Raising a lower bound a few Pauli strings at a time: one O–O σ bond and two lone pairs of performic acid with its O1–C–O3–O4 dihedral at 0°

Performic acid (CH₂O₃, SMILES O=COO, with its heavy atoms numbered from the left), with its O1–C–O3–O4 dihedral at 0°. Bond lengths in Å: O3–O4 1.40. We keep 6 electrons in 8 localized RHF/6-31G orbitals, and freeze the other 26. Filled in the mean field: 1 = σ(O3–O4), 2 = sp(O3), 3 = p(O4). Empty: 4 = σ*(O3–O4), 5 = outer p(O4), 6 = outer sp(O3), 7 = outer σ(O3–O4), 8 = outer σ′(O3–O4). Outer orbitals lie beyond the valence shells.

We keep only the states in which each of the orbital pairs (1, 4), (2, 6) and (3, 5) holds one up and one down electron. Orbitals 7 and 8 stay empty. Each electron is then a qubit, which is 0 in the first orbital of its pair and 1 in the second. Qubits 1, 2 and 3 are the pairs' up electrons, and 4, 5 and 6 their down electrons. Leaving out states can only raise the energy, so a lower bound for these qubits is not one for the whole active space. In Pauli strings, with rounded coefficients in millihartree and without its constant or any very small terms, H is defined as the average of this sum and its image under the exchange of qubits 1 ↔ 4, 2 ↔ 5 and 3 ↔ 6:
−43 X1 − 786 Z1 + 77 X2 − 1595 Z2 − 1236 Z3 − 133 X1X2 + 27 X1Z2 + 5 Z1X2 + 152 X1X3 − 32 X1Z3 − 4 Y1Y3 + 27 Z1X3 − 7 Z1Z3 + 224 X1X4 + 39 X1Z4 + 13 Z1Z4 − 161 X1X5 + 58 X1Z5 + 8 Z1X5 + 176 X1X6 − 48 X1Z6 + 37 Z1X6 − 5 Z1Z6 + 5 X2X3 − 2 X2Z3 + 156 X2X5 − 86 X2Z5 + 25 Z2Z5 + 5 X2X6 − 2 X2Z6 + 154 X3X6 − 65 X3Z6 + 18 Z3Z6

E₀ is the lowest eigenvalue of this H. Its energy is linear in the moments, the expectation values of Pauli strings. As H is real, we can take the state to be real, so that strings with an odd number of Y's have moment zero. We also average the state over the exchange, so that a string and its image have the same moment. Minimizing ⟨H⟩ over all values of the moments that meet a chosen set of necessary conditions is a semidefinite program, and gives a lower bound (the moment or sum-of-squares hierarchy, or bootstrap).

The conditions that we impose are:
- Box bounds: every moment is within ±1.
- The square O†O has ⟨O†O⟩ ≥ 0 for every real combination O of the operators in a chosen basis, so that their moment matrix ⟨A†B⟩ is positive semidefinite. The basis can hold 1 and any string on one or two qubits, times i if it has an odd number of Y's. Products follow from X² = Y² = Z² = 1, XY = iZ, YZ = iX and ZX = iY. A moment enters the program when it first appears in H or in a condition, so a larger basis can bring new unknowns. So we test a candidate on the known part of its matrix, leaving out the operators whose products with it are new moments.

This H is small enough to diagonalize, so we do that first. To make a trial state, we take the main kets of the exact lowest state, and optimize and round their amplitudes. This trial state, which we don't normalize, gives an upper bound. Its kets give the qubits in order, with Z = 1 on 0 and Z = −1 on 1.
ψ = 500|000000⟩ − 64|100100⟩ − 29|001001⟩ − 23|010010⟩ − 16|001100⟩ − 16|100001⟩ − 13|101000⟩ + 13|010100⟩ + 13|100010⟩ − 13|000101⟩ + 9|110000⟩ + 9|000110⟩ + 5|101101⟩ − 4|100000⟩ − 4|000100⟩ + 4|110110⟩ + 3|001000⟩ + 3|000001⟩ − 2|011000⟩ − 2|000011⟩ + |011011⟩
Its energy is U ≈ −3634.181, and its correlation energy, counted from its first ket, is 61. By the gap we mean U minus the lower bound, and by a gain or loss a rise or fall of the lower bound. We also use E₀ to judge our progress and decide when to stop.

We start with these operators in the basis:
Basis: 1
The bound is then −5411.

At each step we look for single operators or small groups that would rule out the current minimizer, and shortlist them, mainly by cheap estimates that use ψ. We try each candidate by solving again, and keep the one that raises the bound most per operator. Those that we show or work through are picked afterwards: the winner, and a sample that favours large gains and violations. Choices are made before rounding, and ties or very near ties are broken arbitrarily. Gains, losses and computed bounds follow from the rounded gaps, so a very small gain or loss shows as zero. Moments, matrix entries, weights and other diagnostics are each rounded from unrounded values, so they can disagree in the last digits, or show as zero when small. Numbers are computed in floating point unless they are called proved. Proved bounds are rounded outwards, and the windows between them come from the printed numbers, as do percentages. By the minimizer we mean the optimal moments, taken near their analytic centre if they aren't unique.

The dual solution is a certificate: it writes ⟨H⟩ as the bound plus nonnegative terms, such as weighted squares. A term's slack is its value in ψ, so the slacks add up to the gap and show where the bound, or ψ, falls short. In a tight certificate, an operator's square can therefore have a large weight only if the operator nearly annihilates ψ. A certificate's split into squares isn't unique, so squares that we quote in different places can come from different splits.

Step 1. The gap is 1777. We try 12 candidates, and show 7.
Terms with most slack, taking at most one from each block: 224(1 + ⟨X1X4⟩) has 169; 176(1 + ⟨X1X6⟩) has 167.
(a) The minimizer has ⟨X1X3⟩ = −1 (−0.04 in ψ; coefficient 152 in ⟨H⟩, counting every term with this moment), ⟨X1X6⟩ = −1 (−0.05 in ψ; coefficient 176 in ⟨H⟩) and ⟨X1X4⟩ = −1 (−0.25 in ψ; coefficient 224 in ⟨H⟩). For O = X1X4 + X3X4 + 1,
⟨O†O⟩ = 3 + 2⟨X1X3⟩ + 2⟨X1X4⟩ + 2⟨X1X6⟩ = 3.00 − 2.00 − 2.00 − 2.00 = −3.00, against 2.3 in ψ.
Adding X1X4 and X3X4 would constrain ⟨X1X4⟩, ⟨X1X6⟩ and ⟨X1X3⟩, whose box-bound terms have slack 169 + 167 + 146 = 482. They gain 266, though neither helps alone.
(b) The minimizer has ⟨X1⟩ = 1 (−0.01 in ψ; coefficient −43 in ⟨H⟩), ⟨X2⟩ = −1 (0.00 in ψ; coefficient 77 in ⟨H⟩), ⟨X1X2⟩ = 1 (0.03 in ψ; coefficient −133 in ⟨H⟩) and ⟨X1X5⟩ = 1. For O = X5 − X1X5 − X4X5 + 1,
⟨O†O⟩ = 4 − 4⟨X1⟩ + 2⟨X2⟩ + 2⟨X1X4⟩ − 2⟨X1X5⟩ − 2⟨X1X2⟩ = 4.00 − 4.00 − 2.00 − 2.00 − 2.00 − 2.00 = −8.00, against 3.4 in ψ.
Adding X5, X1X5 and X4X5 would constrain ⟨X1X4⟩, ⟨X1X5⟩, ⟨X1X2⟩, ⟨X2⟩ and ⟨X1⟩, whose box-bound terms have slack 169 + 154 + 129 + 77 + 44 = 573. They gain 300, though none of them helps alone.
Gains from other candidates: X1, X2 and X5 → 331; X1, Z2 and X5 → 208; X1, X4 and X5 → 300; X2, X1X2 and X2X5 → 331; X2, X1X2 and X2Z5 → 258.
We keep X1X4 and X3X4.

Step 2. The gap is 1511. We try 29 candidates, and show 12.
(a) The minimizer has ⟨X1X2⟩ = 1 (0.03 in ψ; coefficient −133 in ⟨H⟩), ⟨X1X5⟩ = 1 (0.05 in ψ; coefficient −161 in ⟨H⟩) and ⟨X1X4⟩ = −0.74 (−0.25 in ψ; coefficient 224 in ⟨H⟩). For O = X4X5 − 0.9 X1X4 − 0.9,
⟨O†O⟩ = 2.62 − 1.8⟨X1X5⟩ − 1.8⟨X1X2⟩ + 1.62⟨X1X4⟩ = 2.62 − 1.80 − 1.80 − 1.20 = −2.18, against 2.1 in ψ.
Adding X4X5 would constrain ⟨X1X5⟩, ⟨X1X2⟩ and ⟨X2X6⟩, whose box-bound terms have slack 154 + 129 + 5 = 288. It gains 139.
(b) The minimizer has ⟨X1Z3⟩ = 1 (−0.01 in ψ; coefficient −32 in ⟨H⟩), ⟨Z1X3⟩ = −1 (0.01 in ψ; coefficient 27 in ⟨H⟩), ⟨X3Z6⟩ = 1 (0.01 in ψ; coefficient −65 in ⟨H⟩), ⟨X1Z4⟩ = −1, ⟨X1X6⟩ = −0.53 and ⟨Z1Z6⟩ = 1. For O = Z1X4 − X4Z6 + 0.9 X3X4 + 0.9,
⟨O†O⟩ = 3.62 − 2⟨Z1Z6⟩ + 1.8⟨Z1X3⟩ + 1.8⟨X1Z4⟩ − 1.8⟨X3Z6⟩ − 1.8⟨X1Z3⟩ + 1.62⟨X1X6⟩ = 3.62 (diagonal) − 10.06 (cross terms) = −6.44, against 1.6 in ψ.
Adding Z1X4 and X4Z6 would constrain ⟨X3Z6⟩, ⟨X1Z6⟩, ⟨X1Z4⟩, ⟨X1Z3⟩ and ⟨Z1X3⟩, whose box-bound terms have slack 64 + 49 + 38 + 32 + 27 = 210. They gain 158, and separately they gain 63 and 92.
Gains from other candidates: iY4 → 66; Z4 → 133; X1X2 → 139; X1X5 → 139; X2X4 → 139; X2X4 and X4Z5 → 255; Z2X4 → 41; X3Z6 → 37; X4X6 → 38; X4Z6 → 92.
We keep X4X5. The new certificate has X4X5 in the square of X4X5 − 0.77 X1X4 − 0.64 + …, with weight 104, and its cross terms with X4X5 supply all of the coefficient −133 of ⟨X1X2⟩ in ⟨H⟩.

Step 3. The gap is 1372. We try 29 candidates, and show 10.
(a) The minimizer has ⟨X2X6⟩ = −0.99 (0.00 in ψ; coefficient 5 in ⟨H⟩) and ⟨Z3⟩ = 1. For O = X3X4 + 0.7 iY3X4 + 0.7 X4X5,
⟨O†O⟩ = 1.98 − 1.4⟨Z3⟩ + 1.4⟨X2X6⟩ = 1.98 − 1.40 − 1.39 = −0.81, against 0.59 in ψ.
Adding iY3X4 would constrain ⟨Z3⟩, whose box-bound term has slack 13. It gains 165.
(b) The minimizer has ⟨Z1X3⟩ = −1 (0.01 in ψ; coefficient 27 in ⟨H⟩) and ⟨Z1X5⟩ = −1 (0.00 in ψ; coefficient 8 in ⟨H⟩). For O = Z1X4 + X3X4 + X4X5,
⟨O†O⟩ = 3 + 2⟨Z1X3⟩ + 2⟨Z1X5⟩ + 2⟨X2X6⟩ = 3.00 − 2.00 − 2.00 − 1.98 = −2.98, against 3.0 in ψ.
Adding Z1X4 would constrain ⟨X1Z4⟩, ⟨Z1X3⟩ and ⟨Z1X5⟩, whose box-bound terms have slack 38 + 27 + 8 = 73. It gains 49.
Gains from other candidates: X5, iY5 and X2X5 → 314; iY1X4 → 127; Z2X4 → 116; X2X5 → 86; Z3X4 → 68; iX4Y5 → 156; X4X6 → 141; X4Z6 → 120.
We keep iY3X4. To see why iY3X4 and X3X4 go together, note that iY3X4|000000⟩ = −X3X4|000000⟩. So this ket of ψ is annihilated by iY3X4 + X3X4. Its square averages to 0.020 in ψ, against 1.0 for iY3X4 alone. The new certificate has iY3X4 in the square of X3X4 + iY3X4 + 0.12 X1X4 + 0.14 + …, with weight 621.

Step 4. The gap is 1207. We try 29 candidates, and show 10.
Terms with most slack: the square of X1X4 − 0.64 X4X5 + 0.28 X3X4 + 0.84 + … with weight 129 has 202; 156(1 + ⟨X2X5⟩) has 142; 154(1 + ⟨X3X6⟩) has 137.
(a) The minimizer has ⟨X1⟩ = 1 (−0.01 in ψ; coefficient −43 in ⟨H⟩), ⟨X2Z5⟩ = 1 (0.00 in ψ; coefficient −86 in ⟨H⟩), ⟨X2⟩ = −1 (0.00 in ψ; coefficient 77 in ⟨H⟩), ⟨Z2⟩ = 1, ⟨X1Z2⟩ = −1 and ⟨X1X5⟩ = 0.57. For O = X5 + iY5 + 0.9 X2X5 − 0.9 X4X5,
⟨O†O⟩ = 3.62 − 2⟨Z2⟩ + 1.8⟨X2⟩ − 1.8⟨X1⟩ − 1.8⟨X2Z5⟩ + 1.8⟨X1Z2⟩ − 1.62⟨X1X5⟩ = 3.62 (diagonal) − 10.12 (cross terms) = −6.50, against 1.6 in ψ.
Adding X5, iY5 and X2X5 would bring in 5 new moments, and constrain ⟨X2X5⟩, ⟨X2Z5⟩, ⟨X2⟩, ⟨X1⟩ and 2 more, whose box-bound terms have slack 142 + 86 + 77 + 44 + 37 = 386. They gain 248, and separately they gain 25, 23 and 20.
(b) The minimizer has ⟨X2X3⟩ = −1 (−0.01 in ψ; coefficient 5 in ⟨H⟩), ⟨X3X6⟩ = −1 (−0.11 in ψ; coefficient 154 in ⟨H⟩) and ⟨X2X6⟩ = −0.09. For O = X4X6 + 0.7 X3X4 + 0.7 X4X5,
⟨O†O⟩ = 1.98 + 1.4⟨X3X6⟩ + 1.4⟨X2X3⟩ + 0.98⟨X2X6⟩ = 1.98 − 1.40 − 1.40 − 0.09 = −0.91, against 1.8 in ψ.
Adding X4X6 would constrain ⟨X3X6⟩ and ⟨X2X3⟩, whose box-bound terms have slack 137 + 5 = 142. It gains 150.
Gains from other candidates: X4 → 59; X4, X2X4 and X4Z5 → 321; Z4 → 100; X1Z2 → 41; iY1X4 → 132; Z2X4 → 81; iX4Y5 → 57; X4Z6 → 115.
We keep X4X6.

Step 5. The gap is 1057. We try 31 candidates, and show 8.
(a) The minimizer has ⟨X1Z6⟩ = 1 (−0.01 in ψ; coefficient −48 in ⟨H⟩), ⟨X3Z6⟩ = 1 (0.01 in ψ; coefficient −65 in ⟨H⟩) and ⟨X1X3⟩ = 0.00. For O = Z3X6 − 0.7 X4X6 − 0.7,
⟨O†O⟩ = 1.98 − 1.4⟨X1Z6⟩ − 1.4⟨X3Z6⟩ + 0.98⟨X1X3⟩ = 1.98 − 1.40 − 1.40 + 0.00 = −0.82, against 1.9 in ψ.
Adding Z3X6 would bring in the new moments ⟨X1X3X6⟩, ⟨X1X2X3Z6⟩ and ⟨X1X3X4Z6⟩, and constrain ⟨X3Z6⟩ and ⟨X1Z6⟩, whose box-bound terms have slack 64 + 49 = 113. It gains 32.
(b) The minimizer has ⟨Y1Y3⟩ = 1 (0.06 in ψ; coefficient −4 in ⟨H⟩) and ⟨Z1⟩ = 1. For O = iY1X4 + 0.7 X1X4 − 0.7 iY3X4,
⟨O†O⟩ = 1.98 − 1.4⟨Z1⟩ − 1.4⟨Y1Y3⟩ = 1.98 − 1.40 − 1.40 = −0.82, against 0.55 in ψ.
Adding iY1X4 would constrain ⟨Z1⟩ and ⟨Y1Y3⟩, whose box-bound terms have slack 30 + 4 = 34. It gains 137.
Gains from other candidates: X4 → 58; X5 and Z2X5 → 246; X1Z2 → 42; Z1X4 → 67; Z2X4 → 81; X4Z6 → 115.
We keep iY1X4. Note that iY1X4|000000⟩ = −X1X4|000000⟩. So this ket of ψ is annihilated by iY1X4 + X1X4. Its square averages to 0.075 in ψ, against 1.0 for iY1X4 alone. The new certificate has iY1X4 in the square of X1X4 + 0.99 iY1X4 − 0.005 iY3X4 + 0.27 + …, with weight 396, and its cross terms with iY1X4 supply all of the coefficient −4 of ⟨Y1Y3⟩ in ⟨H⟩.

Step 6. The gap is 920. We try 29 candidates, and show 12.
(a) The minimizer has ⟨X1⟩ = 1 (−0.01 in ψ; coefficient −43 in ⟨H⟩), ⟨X2Z5⟩ = 1 (0.00 in ψ; coefficient −86 in ⟨H⟩), ⟨X2⟩ = −1 (0.00 in ψ; coefficient 77 in ⟨H⟩), ⟨Z2⟩ = 1, ⟨X1X2⟩ = 0.99 and ⟨X1Z5⟩ = −1. For O = X4 − Z2X4 + X4X5 − 1,
⟨O†O⟩ = 4 − 2⟨Z2⟩ + 2⟨X2⟩ − 2⟨X1⟩ − 2⟨X2Z5⟩ + 2⟨X1Z5⟩ − 2⟨X1X2⟩ = 4.00 (diagonal) − 11.98 (cross terms) = −7.98, against 2.0 in ψ.
Adding X4 and Z2X4 would bring in the new moments ⟨X3⟩, ⟨Z2X3⟩ and ⟨Z2X6⟩, and constrain ⟨X2Z5⟩, ⟨X2⟩, ⟨X1Z5⟩, ⟨X1⟩ and 2 more, whose box-bound terms have slack 86 + 77 + 57 + 44 + 37 = 301. They gain 290, and separately they gain 90 and 134.
(b) For O = X4 + X4X5 − 1,
⟨O†O⟩ = 3 + 2⟨X2⟩ − 2⟨X1⟩ − 2⟨X1X2⟩ = 3.00 − 2.00 − 2.00 − 1.98 = −2.98, against 3.0 in ψ.
Adding X4 would bring in the new moment ⟨X3⟩, and constrain ⟨X2⟩ and ⟨X1⟩, whose box-bound terms have slack 77 + 44 = 121. It gains 90.
Gains from other candidates: iY1 → 78; X4, X2X4 and Z2X4 → 395; X4, X2X4 and X4Z5 → 396; X4 and X4Z5 → 203; iY4 → 88; iX1Y4 → 26; iX1Y4 and Y1Y4 → 26; Z1X4 → 95; Z2X4 → 134; X4Z6 → 120.
We keep X4 and Z2X4. Note that X4|000000⟩ = Z2X4|000000⟩. So this ket of ψ is annihilated by X4 − Z2X4. Its square averages to 0.012 in ψ, against 1.0 for X4 alone. The new certificate has X4 in the square of Z2X4 − X4 − 0.05 X4X5 + 0.03 + …, with weight 798, and its cross terms with X4 supply all of the coefficient 77 of ⟨X2⟩ in ⟨H⟩.

In tables, O combines the new operators, and perhaps some already in the basis, so that its square has a negative average at the minimizer.

Step 7. The gap is 630. We try 30 candidates, and show 9.
Terms with most slack: 156(1 + ⟨X2X5⟩) has 142; the square of X4X5 − 0.71 Z2X4 − 0.68 X1X4 − 1.01 + … with weight 59 has 96.
The off-diagonal moments that lower the minimizer's energy most, relative to ψ, are ⟨X2X5⟩ = −1 (−0.09 in ψ; coefficient 156 in ⟨H⟩), ⟨X1X2⟩ = 0.99 (0.03 in ψ; coefficient −133 in ⟨H⟩) and ⟨X3Z6⟩ = 1 (0.01 in ψ; coefficient −65 in ⟨H⟩).
add | O | ⟨O†O⟩ | in ψ | gain
X1 | iY1X4 − 0.7 X1 + 0.7 X1X4 | −0.78 | 0.62 | 35
Z3 | Z3 − 0.7 X4 − 0.7 | −0.83 | 0.60 | 41
Z3, Z6 | Z3 − X4 + Z6 | −3.0 | 5.0 | 101
iY4 | iY4 − 0.6 X3X4 − 0.6 X4X5 − 0.6 X4X6 | −1.8 | 2.0 | 102
iY4, Z1X4 | iY4 − Z1X4 − 0.8 X4X5 − 0.8 X4X6 | −5.4 | 5.3 | 136
iY4, X4Z6 | iY4 + X4Z6 − 0.8 X3X4 − 0.8 X4X5 | −5.2 | 1.4 | 249
Z3X4 | Z3X4 − 0.6 X1X4 − 0.6 X4X5 − 0.6 X4X6 | −1.8 | 2.1 | 141
Z3X6 | Z3X6 − 0.7 X4X6 − 0.7 | −0.87 | 1.9 | 35
X4Z6 | X4Z6 − 0.6 X1X4 − 0.6 X3X4 − 0.6 | −1.7 | 1.9 | 140
We keep Z3X4. Note that Z3X4|000000⟩ = X4|000000⟩. So this ket of ψ is annihilated by Z3X4 − X4. Its square averages to 0.020 in ψ, against 1.0 for Z3X4 alone. The new certificate has Z3X4 in the square of X3X4 + iY3X4 − 0.44 Z3X4 + 0.39 X4 + 0.14 X4X6 + …, with weight 527, and its cross terms with Z3X4 supply all of the coefficient −65 of ⟨X3Z6⟩ in ⟨H⟩.

Step 8. The gap is 489. We try 29 candidates, and show 8.
(a) The minimizer has ⟨Z1Z4⟩ = −1 (0.99 in ψ), ⟨Z1X5⟩ = −1 (0.00 in ψ; coefficient 8 in ⟨H⟩), ⟨Z1X2⟩ = −1 (0.00 in ψ; coefficient 5 in ⟨H⟩), ⟨Z1Z3⟩ = 1, ⟨Z1Z6⟩ = 1 and ⟨X2Z6⟩ = 0.26. For O = iY4 − Z1X4 + 0.8 Z3X4 − 0.8 X4X5,
⟨O†O⟩ = 3.28 + 2⟨Z1Z4⟩ − 1.6⟨Z1Z6⟩ + 1.6⟨Z1X2⟩ − 1.6⟨Z1Z3⟩ + 1.6⟨Z1X5⟩ − 1.28⟨X2Z6⟩ = 3.28 (diagonal) − 8.73 (cross terms) = −5.45, against 2.2 in ψ.
Adding iY4 and Z1X4 would bring in the new moments ⟨Z1Z2⟩ and ⟨Z1Z5⟩, and constrain ⟨X1Z4⟩, ⟨Z1X6⟩, ⟨Z1X3⟩, ⟨Z1Z4⟩ and 2 more, whose box-bound terms have slack 38 + 37 + 27 + 26 + 13 = 141. They gain 145, and separately they gain 109 and 110.
(b) The minimizer has ⟨Z1X3⟩ = −1 (0.01 in ψ; coefficient 27 in ⟨H⟩), ⟨X1Z4⟩ = −1 (−0.02 in ψ; coefficient 39 in ⟨H⟩) and ⟨X1X6⟩ = −0.08. For O = Z1X3 + 0.7 X3X4 + 0.7,
⟨O†O⟩ = 1.98 + 1.4⟨X1Z4⟩ + 1.4⟨Z1X3⟩ + 0.98⟨X1X6⟩ = 1.98 − 1.40 − 1.40 − 0.08 = −0.90, against 1.9 in ψ.
Adding Z1X3 would bring in 6 new moments, and constrain ⟨X1Z4⟩ and ⟨Z1X3⟩, whose box-bound terms have slack 38 + 27 = 65. It gains 21.
Gains from other candidates: Z1 and Z4 → 121; iY4 → 109; iX1Y4 → 61; Z1X4 → 110; Z1X6 → 24; iX4Y5 → 99.
We keep Z1X4. Note that Z1X4|000000⟩ = X4|000000⟩. So this ket of ψ is annihilated by Z1X4 − X4. Its square averages to 0.075 in ψ, against 1.0 for Z1X4 alone. The new certificate has Z1X4 in the square of X1X4 + 0.98 iY1X4 + 0.92 Z1X4 − 0.89 X4 + 0.14 X4X6 + …, with weight 142, and its cross terms with Z1X4 supply all of the coefficient 37 of ⟨Z1X6⟩ in ⟨H⟩.

Step 9. The gap is 379. We try 29 candidates, and show 11.
Terms with most slack: 156(1 + ⟨X2X5⟩) has 142; the square of X4X5 − 0.9 X1X4 − 0.9 iY1X4 − 0.94 + … with weight 67 has 94.
(a) The minimizer has ⟨X2Z3⟩ = 1 (0.00 in ψ; coefficient −2 in ⟨H⟩), ⟨Z1X2⟩ = −1 (0.00 in ψ; coefficient 5 in ⟨H⟩) and ⟨Z1Z3⟩ = 0.99. For O = Z1X4 + X2X4 − Z3X4,
⟨O†O⟩ = 3 + 2⟨Z1X2⟩ − 2⟨Z1Z3⟩ − 2⟨X2Z3⟩ = 3.00 − 2.00 − 1.98 − 2.00 = −2.98, against 1.1 in ψ.
Adding X2X4 would constrain ⟨X2X5⟩, ⟨Z1X2⟩ and ⟨X2Z3⟩, whose box-bound terms have slack 142 + 5 + 2 = 149. It gains 108.
(b) The minimizer has ⟨Z1Z4⟩ = −1 (0.99 in ψ) and ⟨Z1Z6⟩ = 1. For O = iY4 − Z1X4 + Z3X4,
⟨O†O⟩ = 3 + 2⟨Z1Z4⟩ − 2⟨Z1Z6⟩ − 2⟨Z1Z3⟩ = 3.00 − 2.00 − 2.00 − 1.98 = −2.98, against 1.2 in ψ.
Adding iY4 would bring in the new moment ⟨Z1Z5⟩, and constrain ⟨Z1Z4⟩ and ⟨Z1X2⟩, whose box-bound terms have slack 26 + 5 = 31. It gains 35.
Gains from other candidates: Z1 → 3; Z2 and Z5 → 122; Z3 and Z6 → 36; Z1Z2 → 3; Y1Y4 → 28; X2X5 → 61; iX4Y5 → 93; iY4X5 → 52; Z5Z6 → 56.
We keep X2X4.

Step 10. The gap is 270.8. We try 29 candidates, and show 8.
Terms with most slack: the square of X4X5 + 0.94 X2X4 − 0.49 X1X4 − 0.47 iY1X4 + … with weight 83 has 135; 25(1 + ⟨Z2Z5⟩) has 50; 18(1 + ⟨Z3Z6⟩) has 36.
Off the diagonal, the energy is lowered most by ⟨X2X5⟩ = −1.00 (−0.09 in ψ; coefficient 156 in ⟨H⟩), ⟨X1X4⟩ = −0.30 (−0.25 in ψ; coefficient 224 in ⟨H⟩) and ⟨Z1X6⟩ = −0.29 (0.01 in ψ; coefficient 37 in ⟨H⟩).
add | O | ⟨O†O⟩ | in ψ | gain
iY4 | iY4 − Z1X4 + Z3X4 | −2.9 | 1.2 | 33.1
Z2Z3 | Z2Z3 − Z2X4 + Z3X4 − 1 | −0.67 | 0.062 | 1.9
iY2X4 | X2X4 + 0.7 iY2X4 + 0.7 X4X5 | −0.81 | 0.46 | 142.6
iZ3Y4 | iY3X4 − iZ3Y4 − 0.9 X4 + 0.8 X3X4 | −0.52 | 0.15 | 5.1
iX4Y5 | X4X5 + 0.7 X2X4 + 0.7 iX4Y5 | −0.81 | 0.46 | 140.6
X4Z5 | X4 − Z2X4 − X4Z5 | −3.0 | 1.0 | 50.7
X4Z6 | X4 − Z3X4 − X4Z6 | −3.0 | 1.0 | 39.0
Z4Z6 | Z3X4 − 0.9 Z2X4 + 0.7 Z4Z6 − 0.8 | −0.17 | 0.10 | 1.8
We keep iY2X4. The new certificate has iY2X4 in the square of X2X4 + 0.99 iY2X4 − 0.57 Z2X4 + 0.56 X4 + …, with weight 607.

Step 11. The gap is 128.2. We try 29 candidates, and show 9.
Terms with most slack: 25(1 + ⟨Z2Z5⟩) has 50; 18(1 + ⟨Z3Z6⟩) has 36; 13(1 + ⟨Z1Z4⟩) has 26.
Off the diagonal, the energy is lowered most by ⟨Z1X6⟩ = −0.27 (0.01 in ψ; coefficient 37 in ⟨H⟩), ⟨X1X4⟩ = −0.28 (−0.25 in ψ; coefficient 224 in ⟨H⟩) and ⟨X1Z6⟩ = 0.15 (−0.01 in ψ; coefficient −48 in ⟨H⟩).
add | O | ⟨O†O⟩ | in ψ | gain
iY1 | Z1X4 − 0.9 X4 + 0.3 iY1 + 0.3 X4X6 | −0.056 | 0.11 | 4.8
iY4 | iY4 − Z1X4 + Z3X4 | −2.9 | 1.2 | 33.3
Z1Z4, Z3Z4, Z4Z6 | Z1Z4 − Z3Z4 − Z4Z6 + 1 | −7.8 | 0.32 | 40.1
iX3Y4 | X4 − iX3Y4 + 0.9 iY3X4 − 0.8 Z3X4 | −0.47 | 0.15 | 4.0
X4Z5 | X4 − Z2X4 − X4Z5 | −3.0 | 1.0 | 52.7
Y4Y5 | Z1X4 − Z2X4 + X4X5 + 0.9 Y4Y5 | −0.17 | 0.17 | 0.8
Z4Z5 | Z3X4 − 0.9 Z2X4 + 0.8 Z4Z5 − 0.8 | −0.14 | 0.095 | 1.3
iX4Y6 | X4X6 + 0.9 Z1X4 + 0.9 iX4Y6 − 0.8 X4 | −0.37 | 0.093 | 5.0
X4Z6 | X4 − Z3X4 − X4Z6 | −3.0 | 1.0 | 39.2
We keep X4Z5. The new certificate has X4Z5 in the square of X2X4 + 0.97 iY2X4 + 0.67 X4 − 0.36 X4Z5 + …, with weight 107, and its cross terms with X4Z5 supply −77 of the coefficient −86 of ⟨X2Z5⟩ in ⟨H⟩.

Step 12. The gap is 75.5. We try 30 candidates, and show 9.
Terms with most slack: 18(1 + ⟨Z3Z6⟩) has 36; 13(1 + ⟨Z1Z4⟩) has 26; the square of Z1X4 + 0.78 X3X4 + 0.72 iY3X4 + 0.71 X1X4 + … with weight 53 has 9.
Off the diagonal, the energy is lowered most by ⟨Z1X6⟩ = −0.27 (0.01 in ψ; coefficient 37 in ⟨H⟩), ⟨X1X4⟩ = −0.28 (−0.25 in ψ; coefficient 224 in ⟨H⟩), ⟨X1Z6⟩ = 0.16 (−0.01 in ψ; coefficient −48 in ⟨H⟩) and ⟨X3X6⟩ = −0.138 (−0.112 in ψ; coefficient 154 in ⟨H⟩).
add | O | ⟨O†O⟩ | in ψ | gain
iY1 | Z1X4 − 0.9 X4 + 0.3 iY1 + 0.3 X4X6 | −0.058 | 0.11 | 5.2
Z3, Z3Z6 | Z3 − Z3Z6 − 1 | −3.0 | 1.0 | 36.9
iY4 | iY4 − Z1X4 + Z3X4 | −2.9 | 1.2 | 33.6
Z2Z4 | Z3X4 − 0.9 X4 + 0.7 Z2Z4 − 0.8 | −0.15 | 0.085 | 1.4
Y3Y4 | Y3Y4 + Z3X4 + 0.9 X3X4 − 0.8 X4 | −0.47 | 0.15 | 4.2
iX4Y5 | X4X5 + iX4Y5 + 0.8 Z1X4 − 0.7 X4 | −0.13 | 0.066 | 1.1
Z4Z5 | Z3X4 − 0.9 X4 + 0.7 Z4Z5 − 0.8 | −0.15 | 0.087 | 1.4
iX4Y6 | X4X6 + 0.9 Z1X4 + 0.9 iX4Y6 − 0.8 X4 | −0.38 | 0.093 | 5.2
X4Z6 | X4 − Z3X4 − X4Z6 | −3.0 | 1.0 | 39.2
We keep X4Z6.

Step 13. The gap is 36.3. We try 29 candidates, and show 8.
Terms with most slack: 13(1 + ⟨Z1Z4⟩) has 26; the square of X1X4 + 0.95 iY1X4 + 0.84 Z1X4 − 0.7 X4 + … with weight 72 has 8.
Off the diagonal, the energy is lowered most by ⟨Z1X6⟩ = −0.25 (0.01 in ψ; coefficient 37 in ⟨H⟩), ⟨X1X4⟩ = −0.28 (−0.25 in ψ; coefficient 224 in ⟨H⟩), ⟨X1X5⟩ = 0.058 (0.045 in ψ; coefficient −161 in ⟨H⟩) and ⟨Z1X5⟩ = −0.15 (0.00 in ψ; coefficient 8 in ⟨H⟩).
add | O | ⟨O†O⟩ | in ψ | gain
iY4 | X4 + iY4 − Z1X4 | −2.8 | 1.1 | 32.5
Z1Z2, Z2Z4 | Z1Z2 + Z2Z4 − 1 | −2.8 | 1.1 | 25.4
Z1Z3, Z3Z4 | Z1Z3 + Z3Z4 − 1 | −2.8 | 1.2 | 25.2
iX1Y4 | X1X4 + iX1Y4 + iY1X4 | −2.8 | 1.1 | 25.7
iZ1Y4 | X4 − Z1X4 − iZ1Y4 | −2.8 | 1.1 | 26.1
Z1Z5, Z4Z5 | Z1Z5 + Z4Z5 − 1 | −2.8 | 1.1 | 25.4
Y2Y4 | Z2X4 − 0.9 X4Z6 + 0.8 Y2Y4 − 0.7 iY2X4 | −0.17 | 0.093 | 1.1
Y4Y6 | Z1X4 + X4X6 − 0.9 X4Z6 + 0.9 Y4Y6 | −0.35 | 0.18 | 3.5
We keep iY4.

If a square averages to −v at the minimizer, forcing it up to zero should raise the bound by about kv²/2, where k is its stiffness. A new operator often gains more than that, since it allows other squares too. One extra solve gives the stiffness of every square: 1/k = gᵀ(∇²Φ)⁻¹g, where g is the gradient of that average with respect to the independent moments, and Φ = −μ Σ log det is the interior-point solver's barrier, summed over the blocks and scalar inequalities, at the central path's point with μ = gap/200. These estimates can be a poor guide, so we leave them out at steps where box bounds account for much of the gap, and out of a step's table, or its set of worked examples, if that has an estimate far above the gap.

Step 14. The gap is 3.82. We try 29 candidates, and show 6.
Terms with most slack: the square of X3X4 + 0.95 X1X4 + 0.93 iY3X4 + 0.86 iY1X4 + … with weight 45 has 1.8.
add | lowest eigenvector of the enlarged matrix | eigenvalue −v | eigenvector's square in ψ | k | kv²/2 | gain
X1 | 0.8 X4 + 0.4 iY4 − 0.4 Z1X4 + 0.2 X1 + … | −0.043 | 0.0069 | 7600 | 7.0 | 1.57
iX1Y4 | 0.8 X1X4 + 0.4 iY1X4 + 0.4 iX1Y4 + 0.2 + … | −0.044 | 0.0060 | 7600 | 7.4 | 1.61
iZ1Y4 | 0.5 X4 + 0.5 iY4 − 0.5 Z1X4 − 0.5 iZ1Y4 + … | −0.081 | 0.064 | 2200 | 7.2 | 1.01
Z1Z6, Y4Y6, Z4Z6 | 0.5 Z4Z6 + 0.2 Z1Z6 + 0.2 Y4Y6 − 0.7 + … | −0.045 | 0.0091 | 520 | 0.53 | 0.87
iX3Y4 | 0.8 X3X4 + 0.5 iY3X4 + 0.3 iX3Y4 − 0.08 X4 + … | −0.0030 | 0.0095 | 2000 | 0.01 | 0.01
Y3Y4 | 0.8 iY3X4 + 0.6 X3X4 − 0.2 Y3Y4 + 0.07 X4X6 + … | −0.0047 | 0.0072 | 2400 | 0.03 | 0.03
We keep iX1Y4.

With 16 operators added, the bound is −3636.394 and the gap is 2.213. We stop here to keep the program small.

Putting every allowed operator into the basis would leave a gap of 0.283.

To see which of the first 13 choices still matter, we take each out of the final basis in turn:
operators | gain when added | loss if removed now
X1X4, X3X4 | 266 | 781
X4X5 | 139 | 151.2
iY3X4 | 165 | 142.5
X4X6 | 150 | 149.7
iY1X4 | 137 | 20.26
X4, Z2X4 | 290 | 165.8
Z3X4 | 141 | 37.7
Z1X4 | 110 | 5.70
X2X4 | 108 | 250.8
iY2X4 | 142.6 | 144.8
X4Z5 | 52.7 | 53.1
X4Z6 | 39.2 | 38.3
iY4 | 32.5 | 8.37

The sum-of-squares certificate for the conditions that we chose, rounded to rational numbers and verified in exact arithmetic, proves E₀ ≥ −3636.395. These are some of its main squares:
weight | operator | slack
753 | X2X4 + 0.99 iY2X4 + 0.1 X4X5 + 0.09 X4 + … | 0.30
596 | X3X4 + 0.99 iY3X4 + 0.13 X4X6 + 0.11 X1X4 + … | 0.36
406 | X1X4 + 0.94 iY1X4 + 0.06 X4X6 + 0.25 + … | 0.51
67 | X4 − 0.32 Z2X4 − 0.31 X4Z5 − 0.21 Z3X4 + … | 0.46
4.6 | X4Z6 + 0.94 Z3X4 − 0.93 Z2X4 − 0.88 X4Z5 + … | 0.45
4.5 | iX1Y4 − 0.98 iY1X4 − 0.16 X4X6 + 0.13 X4X5 + … | 0.11

With the trial state, we have proved −3636.395 ≤ E₀ ≤ −3634.181, a window of 2.214, or 3.6% of ψ's correlation energy. Our earlier diagonalization gave E₀ ≈ −3634.465, so the lower bound is off by 1.930 and the upper by 0.284.